Four estimates tested against bounds for the Bose–Hubbard model on an open chain of four sites

The bonds ⟨ij⟩ are 1–2, 2–3, 3–4. N bosons have H = −Σ t(bᵢ†bⱼ + bⱼ†bᵢ) + Σ U nᵢ(nᵢ − 1)/2. On which side of the lowest eigenvalue E₀ do the usual estimates from three moments of a state φ fall?
  (a) N = 3; t = 3; U = 8; φ is spread over all configurations
  (b) N = 3; t = 1; U = −1; φ is spread over all configurations

Bounds are rounded outwards (lower ones down, upper ones up), while estimates and Ritz values are rounded to the nearest. Percentages come from the rounded numbers as printed.

(a) Use the symmetric wavefunction ψ of the N positions, labelled by the sites' occupations. A hop from a site with n bosons then carries a factor n. No off-diagonal element is positive, so by Perron–Frobenius some ground state is nonnegative and has every symmetry. Up to the site permutation (1 4)(2 3), the amplitudes (with their weights) are ψ₁ on 3000 (2), ψ₂ on 2100 (6), ψ₃ on 2010 (6), ψ₄ on 2001 (6), ψ₅ on 1200 (6), ψ₆ on 1110 (12), ψ₇ on 1101 (12), ψ₈ on 1020 (6), ψ₉ on 0300 (2), ψ₁₀ on 0210 (6). The weight w counts the configurations that share an amplitude, times N!/Π nᵢ!. H is symmetric for the squared norm Σ wψ², and ⟨H⟩ = Σ wψ(Hψ)/Σ wψ². On the amplitudes, H acts as
  (Hψ)₁ = 24ψ₁ − 9ψ₂
  (Hψ)₂ = −3ψ₁ + 8ψ₂ − 3ψ₃ − 6ψ₅
  (Hψ)₃ = −3ψ₂ + 8ψ₃ − 3ψ₄ − 6ψ₆
  (Hψ)₄ = −3ψ₃ + 8ψ₄ − 6ψ₇
  (Hψ)₅ = −6ψ₂ + 8ψ₅ − 6ψ₆ − 3ψ₉
  (Hψ)₆ = −3ψ₃ − 3ψ₅ − 3ψ₇ − 3ψ₈ − 3ψ₁₀
  (Hψ)₇ = −3ψ₄ − 3ψ₆ − 3ψ₇ − 3ψ₈
  (Hψ)₈ = −6ψ₆ − 6ψ₇ + 8ψ₈ − 3ψ₁₀
  (Hψ)₉ = −9ψ₅ + 24ψ₉ − 9ψ₁₀
  (Hψ)₁₀ = −6ψ₆ − 3ψ₈ − 3ψ₉ + 2ψ₁₀

φ = (1, 1, 1, 1, 1, 1, 1, 1, 1, 1) has Hφ = (15, −4, −4, −1, −7, −15, −12, −7, 6, −10) and H²φ = (396, −23, 73, 76, 40, 120, 105, 136, 297, 73). Its means of H, H² and H³ are −480/64, 6336/64, −34704/64, so its energy is η = −15/2, with variance σ² = 171/4 and third central moment κ = 1683/2. In the span of φ and Hφ, the Ritz values are η + y ± √(y² + σ²) with y = κ/(2σ²), here 89/38 ± √(34969/361 + 171/4) ≈ −9.474, 14.158, and φ's squared overlap with the lower state is p = [1 + y/√(y² + σ²)]/2 ≈ 0.916.

For any positive ψ, the lowest level is a weighted average of the entry-by-entry ratios Hψ/ψ, as the overlap of ψ with that nonnegative ground state shows. So the least ratio is a lower bound (Barta), while ⟨H⟩ is an upper bound. ψ = (4, 14, 25, 22, 27, 57, 52, 44, 19, 44) gives Hψ = (−30, −137, −250, −211, −267, −576, −525, −434, −183, −443), with ratios of about −7.5, −9.79, −10, −9.59, −9.89, −10.11, −10.10, −9.86, −9.63, −10.07. The least gives E₀ ≥ −192/19 ≥ −10.1053, and ⟨H⟩ = (−240 − 11508 − 37500 − 27852 − 43254 − 393984 − 327600 − 114576 − 6954 − 116952)/(32 + 1176 + 3750 + 2904 + 4374 + 38988 + 32448 + 11616 + 722 + 11616) ≤ −10.0386.

Hence −10.1053 ≤ E₀ ≤ −10.0386, a gap of 0.66% of the trial energy's depth below the best unsymmetrized configuration (at 0). Numerically (uncertified) E₀ ≈ −10.0395, so the lower bound has 99% of the slack.

Set against that enclosure, the estimates from φ (with the Ritz values and p unrounded) are
  Weinstein, η − σ: −14.038, below E₀
  Temple, η − σ²/(β − η) with the upper Ritz value for β: −9.474, above E₀
  Davidson, which multiplies the lower Ritz value's gain on η by 2 − p: −9.639, above E₀
  connected moments, η − σ⁴/κ: −9.672, above E₀
Temple's formula has returned the lower Ritz value, an upper bound: it needs a β that is at most the second level.

(b) Now
  (Hψ)₁ = −3ψ₁ − 3ψ₂
  (Hψ)₂ = −ψ₁ − ψ₂ − ψ₃ − 2ψ₅
  (Hψ)₃ = −ψ₂ − ψ₃ − ψ₄ − 2ψ₆
  (Hψ)₄ = −ψ₃ − ψ₄ − 2ψ₇
  (Hψ)₅ = −2ψ₂ − ψ₅ − 2ψ₆ − ψ₉
  (Hψ)₆ = −ψ₃ − ψ₅ − ψ₇ − ψ₈ − ψ₁₀
  (Hψ)₇ = −ψ₄ − ψ₆ − ψ₇ − ψ₈
  (Hψ)₈ = −2ψ₆ − 2ψ₇ − ψ₈ − ψ₁₀
  (Hψ)₉ = −3ψ₅ − 3ψ₉ − 3ψ₁₀
  (Hψ)₁₀ = −2ψ₆ − ψ₈ − ψ₉ − 3ψ₁₀

φ = (1, 1, 1, 1, 1, 1, 1, 1, 1, 1) has Hφ = (−6, −5, −5, −4, −6, −5, −4, −6, −9, −7) and H²φ = (33, 28, 24, 17, 35, 28, 19, 31, 66, 46). Its means of H, H² and H³ are −336/64, 1848/64, −10452/64, so η = −21/4, with σ² = 21/16 and κ = 33/16. The Ritz values are −125/28 ± √(121/196 + 21/16) ≈ −5.853, −3.075, and p ≈ 0.783.

ψ = (15, 15, 11, 6, 24, 16, 8, 17, 59, 36) gives Hψ = (−90, −89, −64, −33, −145, −96, −47, −101, −357, −216), with ratios of about −6, −5.93, −5.82, −5.5, −6.04, −6, −5.875, −5.94, −6.05, −6. The least gives E₀ ≥ −357/59 ≥ −6.0509, and ⟨H⟩ = (−2700 − 8010 − 4224 − 1188 − 20880 − 18432 − 4512 − 10302 − 42126 − 46656)/(450 + 1350 + 726 + 216 + 3456 + 3072 + 768 + 1734 + 6962 + 7776) ≤ −5.9988.

Hence −6.0509 ≤ E₀ ≤ −5.9988, a gap of 1.7% of the trial energy's depth below the best unsymmetrized configuration (at −3). Numerically E₀ ≈ −6.0007, so the lower bound has 96% of the slack.

Set against that enclosure, the estimates from φ (with the Ritz values and p unrounded) are
  Weinstein: −6.396, below E₀
  Temple: −5.853, above E₀
  Davidson: −5.985, above E₀
  connected moments: −6.085, below E₀